Casimir inequalities for a spin-½ Heisenberg strip with four sites, one triangle and one pentagon per cell

Each cell n ∈ ℤ has spins aₙ, bₙ, cₙ and dₙ of length ½ (ħ = 1), and

H = Σₙ [4 (aₙ·bₙ + dₙ·aₙ₊₁ + aₙ·cₙ + cₙ·aₙ₊₁) + 3 bₙ·dₙ + 2 cₙ·cₙ₊₁].

Bound the ground-state energy per cell, e, in exact rationals by adding angular momenta.

Bounds and percentage ranges are rounded outwards (lower ends down, upper ends up), but a fraction's decimal after ≈ is rounded to the nearest. The gap and percentages come from the printed bounds.

Averaged over n, let x = ⟨aₙ·bₙ + dₙ·aₙ₊₁⟩/2, y = ⟨aₙ·cₙ + cₙ·aₙ₊₁⟩/2, z = ⟨bₙ·dₙ⟩ and u = ⟨cₙ·cₙ₊₁⟩, so that e = 8x + 8y + 3z + 2u. A block here is two groups of spins, with one coupling inside each and one between them. The pairs in a group of total length A add up to [A(A + 1) − Σs(s + 1)]/2, and groups of lengths A ≥ B have a scalar product in [−B(A + 1), AB]. A block's lowest level, averaged over its images under the lattice's symmetries, is a linear inequality on the means, and a linear program combines these.

Single bonds give x ≥ −3/4, y ≥ −3/4, z ≥ −3/4 and u ≥ −3/4, so e ≥ −6 − 6 − 9/4 − 3/2 = −63/4 = −15.75.

Blocks of three spins:
- a₂·(d₁ + b₂) ≥ −½×(1 + 1), so x ≥ −1/2 (the last optimum had −3/4).
- b₁·(a₁ + d₁) ≥ −½×(1 + 1), so x + z ≥ −1 (was −3/2).
- c₁·(a₁ + a₂) ≥ −½×(1 + 1), so y ≥ −1/2 (was −3/4).
- (c₁ + a₂ + c₂)² ≥ 3/4 (spin ½ or more) puts its three pairs' sum at or above (3/4 − 3×3/4)/2, so 2y + u ≥ −3/4 (was −9/4).
Then e = 5x + 3(x + z) + 4y + 2(2y + u) ≥ −5/2 − 3 − 2 − 3/2 = −9. An optimal point is x = −1/2, y = −1/2, z = −1/2, u = 1/4.

Blocks of four spins:
- a₂·(c₁ + d₁ + b₂) ≥ −½×(3/2 + 1), so 2x + y ≥ −5/4 (was −3/2).
- a₂·(c₁ + d₁ + c₂) ≥ −½×(3/2 + 1), so x + 2y ≥ −5/4 (was −3/2).
Then e = 2(2x + y) + (x + 2y) + 3(x + z) + 2(2y + u) ≥ −5/2 − 5/4 − 3 − 3/2 = −33/4 = −8.25. An optimal point is x = −5/12, y = −5/12, z = −7/12, u = 1/12.

Blocks of five spins:
- a₂·(c₁ + d₁ + b₂ + c₂) ≥ −½×(2 + 1), so x + y ≥ −3/4 (was −5/6).
Then e = 3(x + y) + (2x + y) + 3(x + z) + 2(2y + u) ≥ −9/4 − 5/4 − 3 − 3/2 = −8. An optimal point is x = −1/2, y = −1/4, z = −1/2, u = −1/4. Such blocks of six gain nothing in x, y, z and u alone.

Bring in the uncoupled p = ⟨bₙ·cₙ + cₙ·dₙ⟩/2, q = ⟨dₙ·bₙ₊₁⟩ and r = ⟨cₙ·bₙ₊₁ + dₙ·cₙ₊₁⟩/2, which must cancel in the end:
- With c₁ + d₁ + b₂ + c₂ of length 0, 1 or 2, 4 a₂·(c₁ + d₁ + b₂ + c₂) + c₁·d₁ + c₁·b₂ + c₁·c₂ + d₁·b₂ + d₁·c₂ + b₂·c₂ is at least 0 − 3/2 = −3/2, −4 − 1/2 = −9/2 or −6 + 3/2 = −9/2, so 8x + 8y + u + 2p + q + 2r ≥ −9/2.
- With b₁ + d₁ of length 0 or 1, −2 c₁·(b₁ + d₁) + b₁·d₁ is at least 0 − 3/4 = −3/4 or −1 + 1/4 = −3/4, so z − 4p ≥ −3/4.
- With c₁ + c₂ of length 0 or 1, −2 d₁·(c₁ + c₂) + c₁·c₂ is at least 0 − 3/4 = −3/4 or −1 + 1/4 = −3/4, so u − 2p − 2r ≥ −3/4.
- With c₁ + d₁ of length 0 or 1, −2 b₂·(c₁ + d₁) + c₁·d₁ is at least 0 − 3/4 = −3/4 or −1 + 1/4 = −3/4, so p − 2q − 2r ≥ −3/4.
- c₁·b₂ ≤ ½×½, so r ≤ 1/4.
Then e = (48/71)(8x + 8y + u + 2p + q + 2r) + (184/71)(x + z) + (92/71)(2y + u) + (29/71)(z − 4p) + (2/71)(u − 2p − 2r) + (24/71)(p − 2q − 2r) − (44/71)r ≥ −216/71 − 184/71 − 69/71 − 87/284 − 3/142 − 18/71 − 11/71 = −2085/284 ≈ −7.3415. An optimal point is x = −99/284, y = −39/142, z = −185/284, u = −57/284, p = 7/284, q = 39/284, r = 1/4.

All two-group blocks of up to six among nine consecutive spins (ordered a₁, b₁, c₁, d₁, a₂, …), with 20 unknowns, give e ≥ −7.1997 from 15 inequalities, a separate certificate that is not printed. The uncoupled p, q and r were picked with hindsight, by trying subsets of the means in this program's certificate.

From above, take products of blocks in which two groups at full length are coupled to their least total spin. The projection theorem gives the moments, and a bond between blocks has their product. Periods of 1 and 2 cells were searched.
- Single spins, repeated every two cells: point a₁, c₁, d₁, b₂ up and b₁, a₂, c₂, d₂ down. Then x = −1/4, y = (2×1/4 − 2×1/4)/4 = 0, z = −1/4 and u = −1/4, so e ≤ −13/4 = −3.25.
- Pairs, repeated every cell: couple a₁ with c₁ to a singlet, so that ⟨a₁·c₁⟩ = −3/4; likewise b₁ with d₁. Then x = 0, y = (−3/4 + 0)/2 = −3/8, z = −3/4 and u = 0, so e ≤ −21/4 = −5.25.
- Up to five spins, repeated every cell: couple a₁ + d₁ (spin 1) with b₁ + c₁ (spin 1) to a singlet, so that, for example, ⟨a₁·b₁⟩ = −1/2. Then x = (−1/2 + 0)/2 = −1/4, y = (−1/2 + 0)/2 = −1/4, z = −1/2 and u = 0, so e ≤ −11/2 = −5.5.

Numerically, weighted clusters of 13 spins certify e ≥ −6.518 (0.4 s for the best cluster tried), and a matrix-product state of bond dimension 32 certifies e ≤ −6.393 (1 s). The gap between the rational bounds −7.1997 (from all two-group blocks) and −11/2 is 1.70, about 27% of |e| ≈ 6.393. By the numerical bounds, the rational lower bound's own error is 40 to 48% of that gap.

The matrix-product state has x = −0.3309, y = −0.2307, z = −0.5169, u = −0.1750, p = 0.0129, q = 0.1227 and r = 0.1191 (uncertified). Its excess over −2085/284 is the sum of each inequality's slack times its multiplier:

inequality | slack | multiplier | product
8x + 8y + u + 2p + q + 2r ≥ −9/2 | 0.2189 | 48/71 | 0.1480
x + z ≥ −1 | 0.1522 | 184/71 | 0.3944
2y + u ≥ −3/4 | 0.1136 | 92/71 | 0.1472
z − 4p ≥ −3/4 | 0.1815 | 29/71 | 0.0741
u − 2p − 2r ≥ −3/4 | 0.3110 | 2/71 | 0.0088
p − 2q − 2r ≥ −3/4 | 0.2793 | 24/71 | 0.0944
r ≤ 1/4 | 0.1309 | 44/71 | 0.0811

These products, from the rounded means, add up to 0.9480.

With coupling J on the u bonds, e = 8x + 8y + 3z + Ju. Keep to coupled pairs. Other blocks then matter too:
- c₂·(c₁ + c₃) ≥ −½×(1 + 1), so u ≥ −1/2.

J | optimal x, y, z, u | e ≥
0 to 3/2 | −1/4, −1/2, −3/4, 1/4 | −33/4 + (1/4)J
3/2 to 4 | −1/2, −1/4, −1/2, −1/4 | −15/2 − (1/4)J
4 to 16 | −1/2, −1/8, −1/2, −1/2 | −13/2 − (1/2)J